Branching on symmetry in a 2-RDM bound: 9 electrons in 7 orbitals of the radical cation of cyanic acid

CHNO⁺, the radical cation of cyanic acid (SMILES OC#N). It lies in the xy plane. Bond lengths in Å: O–C 1.20; C–N 1.17. We keep 9 electrons in 7 localized ROHF/def2-SVP orbitals of the doublet, and freeze the other 12. Filled in the mean field: 1 = σ(O–C), 2 = sp(O), 3 = πz(O–C), 4 = π(C–N). Half filled: 5 = πz(C–N). Empty: 6 = π*(C–N), 7 = σ*(O–C).

H = Σ h_pq E_pq + ½ Σ (pq|rs)(E_pq E_rs − δ_qr E_ps), where E_pq = a_p†a_q + b_p†b_q, and a and b annihilate up and down electrons. Our bounds are for this finite model, defined by these rounded integrals, with h_pq = h_qp, (pq|rs) = (qp|rs) = (rs|pq) and all others zero. Repulsion integrals under 12 were replaced by their mean field. All energies are in millihartree.
h11 = −6145, h22 = −5193, h33 = −5042, h44 = −3817, h55 = −3741, h66 = −3708, h77 = −4479, h12 = −235, h14 = −10, h16 = −18, h17 = −453, h24 = −169, h26 = 225, h27 = −136, h35 = 251, h46 = −410, h67 = −27
(11|11) = 914, (11|22) = 628, (11|33) = 668, (11|44) = 372, (11|55) = 354, (11|66) = 456, (11|77) = 793, (22|22) = 856, (22|33) = 640, (22|44) = 270, (22|55) = 286, (22|66) = 346, (22|77) = 603, (33|33) = 659, (33|44) = 310, (33|55) = 325, (33|66) = 372, (33|77) = 620, (44|44) = 561, (44|55) = 508, (44|66) = 532, (44|77) = 394, (55|55) = 562, (55|66) = 483, (55|77) = 373, (66|66) = 546, (66|77) = 472, (77|77) = 753
(12|12) = 49, (13|13) = 83, (16|16) = 21, (17|17) = 179, (23|23) = 53, (26|26) = 40, (27|27) = 37, (35|35) = 54, (37|37) = 37, (45|45) = 22, (46|46) = 152, (47|47) = 16, (56|56) = 14, (67|67) = 39
(11|17) = 99, (11|24) = 33, (11|26) = −37, (11|27) = 40, (11|35) = −65, (11|46) = 122, (22|12) = 54, (22|17) = 153, (22|24) = 12, (22|26) = −124, (22|35) = −114, (22|46) = 68, (33|12) = 16, (33|17) = 115, (33|24) = 18, (33|26) = −62, (33|27) = 12, (33|35) = −95, (33|46) = 78, (44|17) = −63, (44|26) = 47, (44|27) = 24, (44|35) = 62, (44|46) = −42, (55|17) = −32, (55|24) = −15, (55|26) = 32, (55|27) = 18, (55|35) = 58, (55|46) = −70, (66|17) = −57, (66|26) = 34, (66|27) = 28, (66|35) = 42, (77|17) = 66, (77|24) = 28, (77|26) = −33, (77|27) = 33, (77|35) = −46, (77|46) = 120
(12|14) = 13, (12|17) = 20, (12|26) = −18, (12|27) = 20, (12|67) = −26, (13|23) = 29, (13|25) = −13, (13|37) = 18, (13|57) = −23, (14|16) = 14, (14|47) = −12, (14|67) = −20, (15|37) = −14, (16|47) = −16, (16|67) = −23, (17|26) = −54, (17|27) = −12, (17|35) = −68, (17|46) = −27, (23|25) = −19, (23|37) = 14, (24|46) = 28, (26|35) = 34, (35|46) = −12, (47|67) = 23

We want a narrow window on the energy E of the lowest doublet. Does symmetry help more than further positivity conditions? The variational 2-RDM (two-electron reduced density matrix) lower bound, or bootstrap, is a semidefinite program. Its unknowns are the one- and two-body moments (expectation values), and it minimizes ⟨H⟩ under conditions that the true state meets. The moments that it finds, the minimizer, need not be those of any state. They can be taken real, and averaged over spin rotations and the changes of orbitals' signs that leave H unchanged. For an open shell, averaging over rotations makes the program smaller but the bound weaker. We start with the sum rules ⟨N⟩ = 9, ⟨E_pq N⟩ = 9⟨E_pq⟩ and ⟨S²⟩ = ¾, and with ⟨O†O⟩ ≥ 0 for every O that removes two electrons (the P condition), adds two (Q) or moves one (G). Our plan from the start is to branch on a symmetry. In the first step we compare that with some cheap conditions, and then we set a target for the gap. At each later step we try further conditions, going on to larger ones, up to a limit, if none gains much. We shortlist them by their results, and from that list keep the cheapest that meets the target, or else the cheapest that gains at least two thirds as much as the best.

For orbital 1, say, α1 = a1†a1, β1 = b1†b1, α1′ = 1 − α1, n1 = E11, m1 = 2 − n1, q1 = n1 − 1, S1 is its spin, and z1, s1 and d1 project on zero, single and double occupation. A configuration lists the number of electrons in each orbital. The upper bound comes from a trial state, here the lowest doublet eigenvector, at −27142.001. Its main configurations, with their weights rounded down, are 2222100 95.9%, 2220120 2.5%, 0222102 0.29%, 2212200 0.27%, 1212201 0.19%, 1122111 0.16%. Numbers are computed in floating point unless they are called proved. Proved bounds are rounded outwards. Unproved energies and gains can be off by 1 in their last digit, as we round them so that they add up. Working uses the printed numbers, an expectation value given without working uses the unrounded moments, and a 0 may be a small number rounded.

Step 1. P, Q and G give −27148.386, which leaves a gap of 6.385. We show a few of the moments, rounded, in units of 10⁻⁴. We mostly pick ones that differ a lot from the trial state's, or that a test below depends on.
moment | meaning | trial state | minimizer
q5 | excess electrons in πz(C–N) | 75 | 263
s5 | πz(C–N) singly occupied | 9925 | 9735
m4q5 | holes in π(C–N) times excess electrons in πz(C–N) | 15 | 326
S4·S5 | spin correlation of π(C–N) and πz(C–N) | 0 | 76
S5·S6 | spin correlation of πz(C–N) and π*(C–N) | 0 | 39
E64² | a pair from π(C–N) to π*(C–N) | −3131 | −3260
E62E53 | electrons from sp(O) to π*(C–N) and from πz(O–C) to πz(C–N) | −510 | −809
Against the trial state, the minimizer changes the terms of H that move no electrons by +8.76. Among the others, it saves most on moving two electrons from sp(O) and πz(O–C) to πz(C–N) and π*(C–N) (−2.04), then a pair from π(C–N) to π*(C–N) (−1.97), then a pair from πz(O–C) to σ*(O–C) (−1.49).

To find the numbered tests, we scan thousands of simple inequalities at the minimizer, and pick a few that it breaks, favouring short ones with a large estimated gain.

(1) While πz(C–N) holds one electron, the other orbitals have spin 0 or 1, to make ½ in all. Then S5·S = ½(S² + S5² − (S − S5)²) is ¾ or −¼. So S5·S ≤ ¾ s5.
⟨S5·S⟩ = ⟨¾ s5 + S1·S5 + S2·S5 + S3·S5 + S4·S5 + S5·S6 + S5·S7⟩ = ¾(9735) + 16 + (−12) + (−6) + 76 + 39 + (−49) ≈ 7365
⟨¾ s5 − S5·S⟩ = ¾(9735) − 7365 ≈ −64, which is impossible. The trial state gives 0.

Erdahl's T1 condition is ⟨O†O + OO†⟩ ≥ 0 for any sum O of products of three annihilators. The three-body terms cancel. T2 is like T1, but for products of a creator followed by two annihilators. Braces limit O to some orbitals. Three sets in braces give the orbitals for each of O's three factors. We can ask that a few orbitals have a positive reduced density matrix, with only the electron numbers and spins that the other orbitals can complete. Its higher moments are new unknowns, shared with any other condition on those orbitals.
A condition's cost is its number of Lagrange multipliers: one for an equation or inequality, and r(r + 1)/2 for each spin block with r rows, which makes 3724 for P, Q and G. Its least eigenvalue is that of its matrix at the current minimizer, in the moments' units, with a row for each distinct product of operators. Its gain is the rise in the bound when we add it and solve again. A density matrix has a row for each allowed state. Higher moments are chosen to make the least eigenvalue as large as possible, even where kept conditions share them.
To search for good orbitals for a type of condition, we estimate the gains of many choices, solve with up to three of the most promising, and list the best. Other candidates may just take the orbitals of a numbered test. In all we solve with 10 conditions, and list 5.
condition | cost | least eigenvalue | gain
(1) alone | 1 | – | 0.417
(1) for every choice of orbitals | 7 | – | 0.643
T1 on {4,5,6} | 37 | −84 | 0.479
density matrix of {4,5,6} | 104 | −8.4 | 1.677
T2 on {1,4,6,7}†{1,7}{4,7} | 484 | −25 | 0.859

Now consider symmetry. Every term of H changes the number of electrons in {3,5} by an even amount, so an eigenstate can be taken to have a definite parity there, which is that of the number of singly occupied orbitals.
{3,5} is odd in the trial state, which requires −1 + s3 + s5 = 0. The minimizer has ⟨−1 + s3 + s5⟩ = −10000 + 93 + 9735 = −172, which shows that it mixes in the other parity.

We can add the density matrix of such a set with both parities, or branch: solve once with only its even states and once with only its odd ones, and take the lower of the two bounds.
orbitals | both parities | even | odd | gain
{3,5} | −27148.386 | −27095.877 | −27146.708 | 1.678
As planned, we branch on {3,5}, which gains more than the best of the conditions above, though we put a low cap on their cost. Adding all of T1 instead would gain 2.900 at a cost of 6958. The even branch is already above the trial state, so only the odd one needs more work, and its gap is 4.707. We set a target of 1. From now on, a density matrix keeps only the states that can occur in that branch.

Step 2.
moment | meaning | trial state | minimizer
z4 | π(C–N) empty | 254 | 272
m4q5 | holes in π(C–N) times excess electrons in πz(C–N) | 15 | 139
S4·S5 | spin correlation of π(C–N) and πz(C–N) | 0 | 94
S5·S7 | spin correlation of πz(C–N) and σ*(O–C) | 0 | −56
E71² | a pair from σ(O–C) to σ*(O–C) | −1105 | −1222

(2) X = β4′ + β5 − α4′ takes integer values, so X(X − 1) ≥ 0.
⟨½X(X − 1)⟩ = ⟨α4′ − α4′β4′ − α4′β5 + β4′β5⟩ = 286 − 272 − 209 + 146 = −49, which is impossible. The trial state gives 13. Mixing in 49/62 ≈ 79% of the trial state would repair it, so alone it can close at most that much of the gap.

(3) This tests the spins and occupations of π(C–N), πz(C–N) and π*(C–N) with the T1 operators u = a4b5a6, v = b4a5a6 and w = a4a5b6, writing (u,v) for ⟨u†v + vu†⟩.
(u,u) = ⟨α4β5α6 + α4′β5′α6′⟩ = ⟨α4′ − α4′β5 − α4′α6 + β5α6⟩ = 286 − 209 − 286 + 181 = −28, which is already impossible
(v,v) = ⟨β4α5α6 + β4′α5′α6′⟩ = ⟨β4′ − β4′α5 − β4′α6 + α5α6⟩ = 286 − 209 − 275 + 202 = 4
(w,w) = ⟨α4α5β6 + α4′α5′β6′⟩ = ⟨α4′ − α4′α5 − α4′β6 + α5β6⟩ = 286 − 146 − 275 + 181 = 46
(u,v) = ⟨−a4†b5†b4a5⟩ = 63
(u,w) = ⟨−a5†b6†b5a6⟩ = 20
(v,w) = ⟨−a4†b6†b4a6⟩ = −10
For O = 3u − 2v − w, (O,O) = 9(−28) + 4(4) + 46 − 12(63) − 6(20) + 4(−10) = −1106, which is impossible. The trial state gives 240.

T2′ extends T2 by letting each of its two squares add its own single annihilators, on any of the same orbitals, to O. Doublet or quartet limits O to that spin.
We solve with 16 conditions, and list 6.
condition | cost | least eigenvalue | gain
(2) alone | 1 | – | 0.124
T1 on {4,5,6} | 37 | −81 | 0.275
quartet T2 on {1,5,7} | 45 | −32 | 0.169
density matrix of {4,5,6} | 99 | −12 | 0.920
doublet T1 on {1,4}{6,7}{1,2,4,5,6,7} | 528 | −81 | 0.603
T2′ on {4,5,6} | 606 | −116 | 0.744
We keep the density matrix of {4,5,6}, and the gap falls to 3.787.

Step 3.
moment | meaning | trial state | minimizer
d7 | σ*(O–C) doubly occupied | 39 | 58
q5n7 | excess electrons in πz(C–N) times electrons in σ*(O–C) | 21 | 80
S5·S7 | spin correlation of πz(C–N) and σ*(O–C) | 0 | −18
E71² | a pair from σ(O–C) to σ*(O–C) | −1105 | −1200
E62E53 | electrons from sp(O) to π*(C–N) and from πz(O–C) to πz(C–N) | −510 | −720

(4) The spin of σ*(O–C) can't pair fully with σ(O–C) and πz(C–N) at once. They have spin j ≤ 1, and its product with a spin ½ is at least −(j + 1)/2. So S7·(S1 + S5) ≥ −s7.
⟨s7 + S1·S7 + S5·S7⟩ = 24 + (−21) + (−18) = −15, which is impossible. The trial state gives 16.5. So alone it can close at most 15/31.5 ≈ 48% of the gap.

We solve with 24 conditions, and list 12.
condition | cost | least eigenvalue | gain
(4) alone | 1 | – | 0.033
density matrix of {1,6,7} | 98 | −0.49 | 0.323
density matrix of {1,5,7} | 99 | −1.3 | 0.078
T1 on {1,2,3,7} | 220 | −8.6 | 0.291
quartet T2 on {1,4,6,7} | 300 | −13 | 0.625
density matrices of {1,2,7}, {1,3,7}, {1,5,7} and {1,6,7} | 394 | −1.3 | 0.573
doublet T1 on {6,7}{1,2,3,4}{1,2,3,4} | 528 | −13 | 0.476
T2′ on {4,5,6} | 606 | 0.55 | 0.000
T2′ on {1,6,7} | 606 | −6.8 | 0.116
density matrix of {1,4,6,7} | 637 | −0.78 | 1.308
T1 on {1,2,3,6,7} | 875 | −11 | 0.444
T2′ on {1,4,5,6,7}†{1,7}{1,6,7} | 1395 | −11 | 0.508
The last addition has cut the gain of T2′ on {4,5,6} from 0.744 to 0.000. We keep the density matrix of {1,4,6,7}, and the gap falls to 2.479.

Step 4.
moment | meaning | trial state | minimizer
q5 | excess electrons in πz(C–N) | 75 | 95
m4q5 | holes in π(C–N) times excess electrons in πz(C–N) | 15 | 36
S1·S3 | spin correlation of σ(O–C) and πz(O–C) | −4 | −20
S1·S5 | spin correlation of σ(O–C) and πz(C–N) | 0 | 15
E62E53 | electrons from sp(O) to π*(C–N) and from πz(O–C) to πz(C–N) | −510 | −689
Against the trial state, the minimizer changes the terms of H that move no electrons by +4.25. Among the others, it saves most on moving two electrons from sp(O) and πz(O–C) to πz(C–N) and π*(C–N) (−1.22), then two electrons from σ(O–C) and πz(O–C) to πz(C–N) and σ*(O–C) (−0.97), then a pair from πz(O–C) to σ*(O–C) (−0.69).

(5) X = α5 + β5 + β6 − β2′ − β4′ − 1 takes integer values, so X(X − 1) ≥ 0.
⟨½X(X − 1)⟩ = ⟨1 + 2 β2′ + 2 β4′ − α5 − β5 − β6 + β2′β4′ − β2′α5 − β2′β5 − β2′β6 − β4′α5 − β4′β5 − β4′β6 + α5β5 + α5β6 + β5β6⟩ = 10000 + 2(32) + 2(273) − 5047 − 5047 − 304 + 2 − 20 − 24 − 30 − 146 − 145 − 270 + 95 + 157 + 164 = −5, which is impossible. The trial state gives 5.5. So alone it can close at most 5/10.5 ≈ 48% of the gap.

We solve with 20 conditions, and list 10.
condition | cost | least eigenvalue | gain
(5) alone | 1 | – | 0.075
T2′ on {2,6} | 81 | −0.57 | 0.003
quartet T2 on {1,4,6,7} | 300 | 0.22 | 0.000
doublet T1 on {1,7}{2,3,7}{1,2,3,5} | 435 | −7.0 | 0.164
density matrix of {1,2,3,7} | 682 | −0.34 | 0.601
T1 on {1,2,3,6,7} | 875 | −6.7 | 0.243
quartet T2 on {1,2,4,6,7} | 1275 | −4.9 | 0.311
density matrices of {1,2,3,7} and {1,2,4,6} | 1319 | −0.34 | 0.767
T1 on {1,2,3,4,6,7} | 2695 | −7.4 | 0.440
T2 on {2,3,5,6,7}†{1,3,5,7}{1,3,5,7} | 3705 | −11 | 0.178
We keep the density matrix of {1,2,3,7}, and the gap falls to 1.878.

Step 5.
moment | meaning | trial state | minimizer
z1 | σ(O–C) empty | 32 | 35
S1·S5 | spin correlation of σ(O–C) and πz(C–N) | 0 | 16
S5·S7 | spin correlation of πz(C–N) and σ*(O–C) | 0 | −13
E71² | a pair from σ(O–C) to σ*(O–C) | −1105 | −1142
E62E53 | electrons from sp(O) to π*(C–N) and from πz(O–C) to πz(C–N) | −510 | −620

(6) The spin of πz(C–N) can couple to σ(O–C) only while that holds one electron, and S1·S5 is −¾ in a singlet and ¼ in a triplet. So S1·S5 ≤ ¼ s1.
⟨¼ s1 − S1·S5⟩ = ¼(44) − 16 = −5, which is impossible. The trial state gives 11.3.

We solve with 16 conditions, and list 11.
condition | cost | least eigenvalue | gain
density matrix of {1,5} | 15 | −2.7 | 0.001
(6) for every choice of orbitals | 42 | – | 0.001
density matrices of {1,3,5}, {1,5,7}, {2,4,6} and {2,4,7} | 323 | −2.8 | 0.070
density matrix of {2,4,6,7} | 637 | −0.25 | 0.305
density matrices of {1,2,3,7} and {1,2,4,6} | 1319 | −0.14 | 0.166
T1 on {1,2,3,4,6,7} | 2695 | −5.5 | 0.157
T2′ on {2,4,5,6} | 2928 | −6.7 | 0.086
quartet T2 on {1,3,5,6,7}†{1,3,4,5,6,7}{2,3,4,5,6,7} | 5565 | −5.3 | 0.413
all of T1 | 6958 | −7.1 | 0.214
T2 on {1,2,4,6,7}†{2,4,6,7}{1,2,4,6,7} | 8535 | −7.4 | 0.276
all of T2 | 69874 | −19 | 1.434
We keep all of T2, and the gap falls to 0.444.

That meets the target. Without branching, the same additions and the density matrix of {3,5} with both parities would leave 0.710. For comparison, the odd branch would leave 2.855 with all of T1 at a cost of 6958, or 0.166 with all of T2′ at a cost of 74781.

For the member of the multiplet with Sz = S, which S₊ annihilates, instead of the average over rotations, P, Q and G alone would cost 10675 and leave an energy gap of 4.141.

For the conditions that we kept, the Lagrange multipliers write H as a constant plus terms with nonnegative expectation values (a sum-of-squares certificate, too long to print). Rounding them and the trial state, checking in exact arithmetic and rounding the result outwards proves that the even branch is at least −27095.878, and that −27142.445 ≤ E ≤ −27142.000.
Evaluating the certificate in the trial state shows where the remaining gap is, rounded so as to add up: 0.014 in P, 0.030 in Q, 0.088 in G, 0.002 in the density matrix of {4,5,6}, 0.006 in the density matrix of {1,4,6,7}, 0.016 in the density matrix of {1,2,3,7} and 0.288 in all of T2. The other condition has under 0.001.